Sharing the kinetic energy among the terms of the potential −0.5/r^(3/2) + 10√r + r³ in two dimensions

In the continuum in two dimensions, H = −∇² + V(r) (ħ = 1, mass ½), with V(r) = −0.5/r^(3/2) + 10√r + r³. Bound the lowest level E for |m| = 1, |m| = 2 and |m| = 4 by splitting H into three one-term problems. Errors, in brackets, are relative to the kinetic energy.

Bounds are rounded outwards (lower ones down, upper ones up), and the scaled levels ε are rounded down. Errors come from the printed numbers.

Give each term a share x of T = −∇². The lowest level of a sum is at least the sum of the lowest levels, which by scaling are 0.0625ε/x³ for −0.5/r^(3/2), 10^(4/5) x^(1/5) ε for 10√r and x^(3/5) ε for r³. Each ε is the level for coefficients of unit size. It depends on λ, where the centrifugal term is (λ² − ¼)/r². Validated node counts bound ε from below. The best shares make ⟨T⟩ equal in the pieces' own ground states. Next, λ²/r² can have its own shares y, so that a piece's kinetic part is proportional to x(−d²/dr² − 1/(4r²)) + yλ²/r², and its own λ is λ√(y/x). The best y make the pieces agree on ⟨1/r²⟩ too. Moments are uncertified, as is a piece's slack, which is its energy in the true state minus its lowest level. Errors are measured from the middle of the true level's interval.

For |m| = 1, λ = 1, and the true level has 13.86052 < E < 13.86053, ⟨T⟩ ≈ 4.49 and ⟨1/r²⟩ ≈ 2.46. With ε = −0.0178006, 2.08626 and 4.78991, equal shares give −0.030 + 10.567 + 2.478, or E ≥ 13.01 (19%), and ⟨T⟩ ≈ 0.270, 6.34 and 4.46. Shares 0.165, 0.51 and 0.325 give −0.248 + 11.505 + 2.440, or E ≥ 13.69 (3.8%), with ⟨T⟩ ≈ 4.50, 4.51 and 4.51, and ⟨1/r²⟩ ≈ 3.37, 2.50 and 2.15. With both kinds of share:
term | x | y | own λ | ε | level | ⟨1/r²⟩ | share of slack
−0.5/r^(3/2) | 0.042 | 0.235 | 2.3654 | −0.000263526 | −0.2223 | 2.48 | 32%
10√r | 0.508 | 0.516 | 1.0078 | 2.08988 | 11.5158 | 2.48 | 26%
r³ | 0.45 | 0.249 | 0.74386 | 4.09526 | 2.5363 | 2.48 | 42%
This sums to E ≥ 13.829 (0.70%), so y removes 82% of the error. The radial function r exp(−½(r/b)²) has ⟨H⟩ ≈ 2/b² − 0.453201/b^(3/2) + 11.33√b + 3.32335b³. At b = 0.671 that is 4.4421 − 0.8245 + 9.2809 + 1.0040, so E ≤ 13.903 (0.95%). The radial function r exp(−½(r/b)^1.7) has ⟨H⟩ ≈ 1.41943/b² − 0.3674/b^(3/2) + 12.294415√b + 5.78213b³. At b = 0.562 that is 4.49409 − 0.87204 + 9.21671 + 1.02635, so E ≤ 13.8652 (0.10%).

For |m| = 2, λ = 2, and the true level has 18.29003 < E < 18.29004, ⟨T⟩ ≈ 6.08 and ⟨1/r²⟩ ≈ 1.04. With ε = −0.000628446, 2.48857 and 7.64711, equal shares give −0.001 + 12.604 + 3.956, or E ≥ 16.55 (29%), and ⟨T⟩ ≈ 0.00954, 7.56 and 7.12. Shares 0.0664, 0.438 and 0.4956 give −0.1342 + 13.3120 + 5.0185, or E ≥ 18.196 (1.5%), with ⟨T⟩ ≈ 6.06, 6.08 and 6.08, and ⟨1/r²⟩ ≈ 1.29, 1.08 and 0.980. With both kinds of share:
term | x | y | own λ | ε | level | ⟨1/r²⟩
−0.5/r^(3/2) | 0.012 | 0.0829 | 5.2567 | −0.00000338999 | −0.12261 | 1.04
10√r | 0.36 | 0.4751 | 2.2976 | 2.59112 | 13.32748 | 1.04
r³ | 0.628 | 0.442 | 1.6779 | 6.70386 | 5.07108 | 1.04
This sums to E ≥ 18.275 (0.25%), so y removes 84% of the error. The radial function r² exp(−½(r/b)^1.9) has ⟨H⟩ ≈ 2.662533/b² − 0.261761/b^(3/2) + 13.11598√b + 6.99957b³. At b = 0.662 that is 6.07546 − 0.48598 + 10.67160 + 2.03070, so E ≤ 18.2918 (0.029%).

For |m| = 4, λ = 4, and the true level has 26.284175 < E < 26.284176, ⟨T⟩ ≈ 9.83 and ⟨1/r²⟩ ≈ 0.492. With ε = −0.0000155487, 3.08742 and 13.8888, equal shares give −0.00003 + 15.638 + 7.184, or E ≥ 22.82 (35%), and ⟨T⟩ ≈ 0.000236, 9.38 and 12.9. Shares 0.0233, 0.315 and 0.6617 give −0.0768 + 15.4617 + 10.8408, or E ≥ 26.225 (0.60%), with ⟨T⟩ ≈ 9.89, 9.82 and 9.83, and ⟨1/r²⟩ ≈ 0.569, 0.512 and 0.481. With both kinds of share:
term | x | y | own λ | ε | level | ⟨1/r²⟩
−0.5/r^(3/2) | 0.0033 | 0.0265 | 11.335 | −0.0000000413775 | −0.07196 | 0.494
10√r | 0.22 | 0.339 | 4.9653 | 3.32238 | 15.48581 | 0.492
r³ | 0.7767 | 0.6345 | 3.6153 | 12.6431 | 10.86440 | 0.492
This sums to E ≥ 26.2782 (0.061%), so y removes 90% of the error. The radial function r⁴ exp(−½(r/b)²) has ⟨H⟩ ≈ 5/b² − 0.172606/b^(3/2) + 14.671505√b + 11.99522b³. At b = 0.713 that is 9.835375 − 0.286696 + 12.388520 + 4.347873, so E ≤ 26.28508 (0.0092%).